Diffusion coefficient of an exclusion process with neighbour-dependent hopping

Each site of an infinite chain is empty (0) or holds a particle (1). Strings of adjacent sites change at these rates:
0100 ⇌ 0010: 2 both ways
0101 ⇌ 0011: 1 both ways
1100 ⇌ 1010: 2 both ways
1101 ⇌ 1011: 2 both ways
In equilibrium the sites are independent, and 0, 1 have probabilities 3/4, 1/4. Particles are conserved, so there is no gap: if nothing else is conserved, hydrodynamics predicts that a wave of small wave number k relaxes at the rate Dk². Bound the Green–Kubo coefficient D.

Bounds are rounded outwards (lower ones down, upper ones up). Percentages come from the printed bounds, and the one after “at least” is rounded down.

The density is 1/4, and the particle number's variance per site is χ = 3/16. By the Varadhan–Spohn formula, Dχ is the infimum of ΣPc(d + δG)². The sum is over the forward moves, of probability P, rate c and particle displacement d, and δG is the change in any weighted count G of local patterns. G = 0 gives Dχ ≤ (27/256)(2) + (9/256) + (9/256)(2) + (3/256)(2) = 87/256, so D ≤ 29/16.

Upper bounds. Let N count a pattern, with * for any site. Scaling one count optimally removes b²/A, where b = ΣPc·d·δG and A = ΣPc·δG². For G = N(11), the flux Pc splits by (d, δG) as (1, −1): 9/128, (1, 0): 15/64, (1, 1): 9/256. The best distinct gains from a pattern of up to 4 sites that contains no 0, alone or less its mirror image:
G | b | A | D ≤
N(11) | −9/256 | 27/256 | 1.750
N(1*1) | 9/256 | 477/2048 | 1.785
N(111) | −9/1024 | 9/256 | 1.801
N(1*11) | 27/4096 | 225/4096 | 1.809
N(11*1) | −27/4096 | 423/8192 | 1.809
N(1*11) − N(11*1) | 27/2048 | 0.1162 | 1.805
Together, N(11) and N(1*11) − N(11*1) have A = [[3456,432], [432,3807]]/32768 and b = (−9/256, 27/2048). The weights −A⁻¹b = (49/139, −64/417) remove b·A⁻¹b, and give D ≤ 1.736.

Lower bounds. Take other reversible rates a, of either sign, on the same moves, such that forward minus backward rates in a window equal h(window less its last site) − h(window less its first). Then ΣPa·δG = 0 for every G, and Cauchy–Schwarz gives Dχ ≥ (ΣPad)²/Σ(Pa²/c).
With each rule padded to 4 sites, take a = 5 for 0100→0010, 4 for 0101→0011, 4 for 1100→1010, 3 for 1101→1011. Then h = 5[*1*] − [*11] + [1*1] − [11*], where brackets test a pattern. So Dχ ≥ (27/32)²/(567/256), and D ≥ 12/7.
With each rule padded to 6 sites, take a = 14 for 001000→000100, 13 for 001001→000101, 13 for 101000→100100, 12 for 101001→100101, 10 for 001010→000110, 12 for 001011→000111, 9 for 101010→100110, 11 for 101011→100111, 10 for 011000→010100, 9 for 011001→010101, 12 for 111000→110100, 11 for 111001→110101, 9 for 011010→010110, 11 for 011011→010111, 11 for 111010→110110, 13 for 111011→110111. Then h = 14[**1**] − [**1*1] − 4[**11*] + 3[**111] + [*1**1] + 3[*1*1*] − 3[*1*11] − 4[*11**] + 3[*111*] + [1**1*] − [1*1**] − 3[11*1*] + 3[111**]. So Dχ ≥ (579/256)²/(64779/4096), and D ≥ 1.725.

Optimizing over all patterns, or all such rates, within a window:
sites | independent choices of a | D ≥ | D ≤ | seconds
2 | – | – | 1.750 | <0.01
3 | – | – | 1.750 | <0.01
4 | 2 | 1.714 | 1.7354 | <0.01
5 | – | – | 1.73426 | 0.01
6 | 4 | 1.7251 | 1.73390 | 0.04
7 | – | – | 1.73383 | 0.2
8 | 10 | 1.7326 | 1.73380 | 0.6
10 | 32 | 1.73344 | – | 1

So 1.73344 ≤ D ≤ 1.73380, a width of 0.021% of the upper bound. The uncorrelated estimate G = 0 is too high by at least 4.5%. With the same rates at other densities (a on 8 sites, G on 7):
density | bound from G = 0 | D ≥ | D ≤
1/28 | 1.966 | 1.953 | 1.954
1/10 | 1.910 | 1.876 | 1.877
1/2 | 1.750 | 1.635 | 1.638
3/4 | 1.813 | 1.732 | 1.734